The bottom of a frustrated band on an infinite decorated chain of three sites per cell

The operator cᵢ† puts a particle on site i. H is the sum of h over all shifts of the site numbers by multiples of 3. Enclose the lowest one-particle energy E₀ for
  (a) h = (c₁†c₃ + 2c₁†c₄ + c₁†c₅ − 2c₂†c₃ − 2c₂†c₄ − 2c₂†c₆ + h.c.) + c₁†c₁ + c₂†c₂ − c₃†c₃
  (b) h = (c₁†c₃ − 2c₁†c₄ − 2c₁†c₅ − 2c₂†c₃ + 2c₂†c₄ + 2c₂†c₆ + h.c.) + 2c₁†c₁ + 2c₃†c₃
  (c) h = (−c₁†c₃ − c₁†c₄ − c₁†c₅ − c₂†c₃ + c₂†c₄ + c₂†c₆ + h.c.) − c₁†c₁
  (d) h = (2c₁†c₃ − c₁†c₄ − c₁†c₅ + 2c₂†c₃ + c₂†c₄ − c₂†c₆ + h.c.) + 2c₁†c₁ + 2c₂†c₂ − c₃†c₃

Bounds, including intermediate ones, are rounded outwards (lower ones down, upper ones up). Percentages come from the rounded numbers as printed.

(a) For amplitudes that gain a phase z = exp(ik) per cell, H becomes
  [1 + 2z + 2z⁻¹, z − 2z⁻¹, 1]
  [z⁻¹ − 2z, 1, −2 − 2z]
  [1, −2 − 2z⁻¹, −1]
Making every hopping negative can only lower E₀, as replacing ψ by |ψ| shows. The least ratio Hψ/ψ of any positive ψ is then a lower bound (Barta). With all hoppings negative and z = 1, (7, 6, 6) goes to (−45, −39, −37), so E₀ ≥ −13/2 = −6.5.

With the true signs, and x = cos k in [−1, 1], the leading minors of H + 4.2 are
  4x + 5.2 ≥ 1.2, least at x = −1
  8x² + 20.8x + 18.04 ≥ 5.24, least at x = −1
  −14.4x² − 3.04x + 22.928 ≥ 5.488, least at x = 1
The last is never negative and the others are positive, so by Sylvester's criterion E₀ ≥ −4.2. But det(H + 4.1) = −15.2x² − 5.56x + 18.831 is −1.929 at x = 1, so a level lies below −4.1.

Hence −4.2 ≤ E₀ ≤ −4.1, a gap of 2.3% of the upper bound's depth below the spectrum's mean (at 1/3). Numerically (uncertified) E₀ ≈ −4.1265, so the lower bound has 74% of the slack.

(b) Now H(z) is
  [2 − 2z − 2z⁻¹, −2z + 2z⁻¹, 1]
  [−2z⁻¹ + 2z, 0, −2 + 2z]
  [1, −2 + 2z⁻¹, 2]
With all hoppings negative and z = 1, (5, 5, 3) goes to (−33, −32, −19), so E₀ ≥ −33/5 = −6.6.

With the true signs, the leading minors of H + 3.8 are
  −4x + 5.8 ≥ 1.8, least at x = 1
  16x² − 15.2x + 6.04 ≥ 2.43, least at x = 0.475
  44.8x² − 9.76x + 0.832 ≥ 0.3004, least at x ≈ 0.109
So E₀ ≥ −3.8. But det(H + 3.7) = 43.2x² − 6.76x − 4.287 is −4.531 at x = 0.1, so a level lies below −3.7.

Hence −3.8 ≤ E₀ ≤ −3.7, a gap of 2.0% of the upper bound's depth below the spectrum's mean (at 4/3). Numerically E₀ ≈ −3.7939, so the upper bound has 94% of the slack.

(c) Now H(z) is
  [−1 − z − z⁻¹, −z + z⁻¹, −1]
  [−z⁻¹ + z, 0, −1 + z]
  [−1, −1 + z⁻¹, 0]
With all hoppings negative and z = 1, (8, 5, 4) goes to (−38, −24, −18), so E₀ ≥ −24/5 = −4.8.

With the true signs, the leading minors of H + 3.6 are
  −2x + 2.6 ≥ 0.6, least at x = 1
  4x² − 7.2x + 5.36 ≥ 2.12, least at x = 0.9
  14.4x² − 16.72x + 6.496 ≥ 1.6425, least at x ≈ 0.581
So E₀ ≥ −3.6. But det(H + 3.5) = 14x² − 15.5x + 4.125 is −0.135 at x = 0.6, so a level lies below −3.5.

Hence −3.6 ≤ E₀ ≤ −3.5, a gap of 3.2% of the upper bound's depth below the spectrum's mean (at −1/3). Numerically E₀ ≈ −3.5095, so the lower bound has 91% of the slack.

(d) Now H(z) is
  [2 − z − z⁻¹, −z + z⁻¹, 2]
  [−z⁻¹ + z, 2, 2 − z]
  [2, 2 − z⁻¹, −1]
With all hoppings negative and z = 1, (3, 3, 4) goes to (−14, −12, −19), so E₀ ≥ −19/4 = −4.75.

With the true signs, the leading minors of H + 3.4 are
  −2x + 5.4 ≥ 3.4, least at x = 1
  4x² − 10.8x + 25.16 ≥ 18.36, least at x = 1
  9.6x² + 5.68x + 3.784 ≥ 2.9438, least at x ≈ −0.296
So E₀ ≥ −3.4. But det(H + 3.3) = 9.2x² + 6.82x − 0.293 is −1.549 at x = −0.4, so a level lies below −3.3.

Hence −3.4 ≤ E₀ ≤ −3.3, a gap of 2.3% of the upper bound's depth below the spectrum's mean (at 1). Numerically E₀ ≈ −3.3350, so the lower bound has 65% of the slack.